Casimir bounds for Fe₅ as a sulfide-bridged cubane with a dangling site

All 5 sites are Fe³⁺ (s = 5/2). H = Σ J Sᵢ·Sⱼ over 7 bonds (model values, cm⁻¹):
J = 300 on 1–2, 1–3, 1–4, 2–3, 2–4, 3–4
J = 250 on 4–5
Bound E₀, the lowest of its 7776 energies, by splitting H into solvable pieces.

Bounds are rounded outwards (lower ones down, upper ones up). Gaps, the slack and its shares come from the printed numbers.

If H is a sum of pieces, E₀ is at least the sum of their lowest eigenvalues. S(A) sums the spins on the sites A, so S(A)² = Σ s(s+1) + 2Σ Sᵢ·Sⱼ. Two such spins of sizes a and b, coupled to c (written a ⊗ b → c), have S(A)·S(B) = [c(c+1) − a(a+1) − b(b+1)]/2. Images are under the 6 symmetries generated by (2 3) and (1 2).

Minimizing each bond, E₀ ≥ −6×300×(5/2)×(5/2 + 1) − 250×(5/2)×(5/2 + 1) = −17937.5. That would need S₄·S(1,2,3,5) = −4×8.75 = −35, below its minimum −27.5.

A star is a site with some of its neighbours. A linear program shares the couplings among stars:
  250 S₄·S(1,2,3,5) ≥ −250×(5/2)×(10 + 1) = −6875
  50 S₁·S(2,3,4) ≥ −50×(5/2)×(15/2 + 1) = −1062.5; likewise S₂·S(1,3,4) and S₃·S(1,2,4)
  100 S₁·S(2,3) ≥ −100×(5/2)×(5 + 1) = −1500; likewise S₂·S(1,3) and S₃·S(1,2)
Pairs in several pieces get their full J: 2×100 + 2×50 = 300 on 1–2; 250 + 50 = 300 on 1–4 (and pairs equivalent by symmetry). So E₀ ≥ −6875 − 3×1062.5 − 3×1500 = −14562.5. No weights do better: ⟨Sᵢ·Sⱼ⟩ = −7.5 on 1–2, 1–3, 2–3; −6.25 on 1–4, 2–4, 3–4; −8.75 on 4–5 obeys all such inequalities at this energy. But it makes S(1,2,3,4)² = 35 + 2×(−3×7.5 − 3×6.25) = −47.5, below its minimum 0.

Adding triangles and tetrahedra:
  150 S(1,2,3,4)² ≥ 0
  250 S₄·S₅ ≥ −250×(5/2)×(5/2 + 1) = −2187.5
Subtract the squares' s(s+1) terms, 600×8.75 = 5250. So E₀ ≥ −2187.5 − 5250 = −7437.5. Bicliques such as S(1,2)·S(3,4) gain nothing.

S(A)², S(B)² and S(A)·S(B) commute, so mixed pieces are solvable too, bonded or not:
  250 S₄·S(1,2,3,5) + 60 S(1,2,3,5)² is least at 5/2 ⊗ 5 → 5/2: 250×(−15) + 60×30 = −1950
  50 S₄·S(1,2,3) + 30 S(1,2,3)² is least at 5/2 ⊗ 5/2 → 0: 50×(−8.75) + 30×8.75 = −175
  −120 S₅·S(1,2,3) + 60 S(1,2,3)² is least at 5/2 ⊗ 5/2 → 5: −120×6.25 + 60×8.75 = −225
Pairs in several pieces get their full J: 2×120 + 60 = 300 on 1–2; 250 + 50 = 300 on 1–4; 120 − 120 = 0 on 1–5. Subtract the squares' s(s+1) terms, 510×8.75 = 4462.5. So E₀ ≥ −1950 − 175 − 225 − 4462.5 = −6812.5.

Any state's mean energy bounds E₀ from above. A collinear state with 2, 4 down frustrates 1–3, 2–4 and gives −4×1875 − 1562.5 + 2×1875 = −5312.5. In a coupled state Sᵢ acts as gᵢS(A) (projection theorem), with g = 1 at first. Joining A to B adds the energy K times the product S(A)·S(B), where K = Σ J gᵢgⱼ over the bonds between them:
  Align S(2,5) to 5: g = 1/2.
  S₁ with S₃, 5/2 ⊗ 5/2 → 0: product (0 − 8.75 − 8.75)/2 = −8.75, K = 300, energy −2625.
  S(2,5) with S₄, 5 ⊗ 5/2 → 5/2: product (8.75 − 30 − 8.75)/2 = −15, K = 300×(1/2) + 250×(1/2) = 275, energy −4125.
So E₀ ≤ −2625 − 4125 = −6750, with S = 5/2 carried by S(2,4,5).

method | certified E₀ | relative gap to −6753.4
7 bonds | ≥ −17937.5 | 166%
+ 23 stars | ≥ −14562.5 | 116%
+ 5 triangles and tetrahedra | ≥ −7437.5 | 10%
+ 3 bicliques | ≥ −7437.5 | 10%
3 pieces as above | ≥ −6812.5 | 0.88%
SDP, ⟨O†O⟩ ≥ 0 for O linear in the spins (4 moments, <0.1 s) | ≥ −7437.6 | 10%
SDP, O quadratic (20 moments, <0.1 s) | ≥ −6784.5 | 0.46%
collinear | ≤ −5312.5 | 21%
coupled | ≤ −6750.0 | 0.050%
diagonalization (blocks ≤ 120, <0.1 s) | −6753.5 to −6753.4 | 0

Uncertified ⟨Sᵢ·Sⱼ⟩, averaged over images, in one of the degenerate ground states (coupled state in brackets): −2.92 (−2.92) on 1–2, −2.54 (−2.50) on 1–4, −7.35 (−7.50) on 4–5. The last split's slack, −6753.4 + 6812.5 = 59.1, divides among its pieces by how far their means in that state (from unrounded correlations) exceed their minima:
piece | mean | minimum | share with images
50 S₄·S(1,2,3) + 30 S(1,2,3)² | −119.2 | −175 | 94%
250 S₄·S(1,2,3,5) + 60 S(1,2,3,5)² | −1948.3 | −1950 | 3%
−120 S₅·S(1,2,3) + 60 S(1,2,3)² | −223.5 | −225 | 3%

Diagonalization finds S = 5/2 for the ground state. It puts other total spins, led by 3/2, above −6737.0, so at least 16.4 cm⁻¹ higher.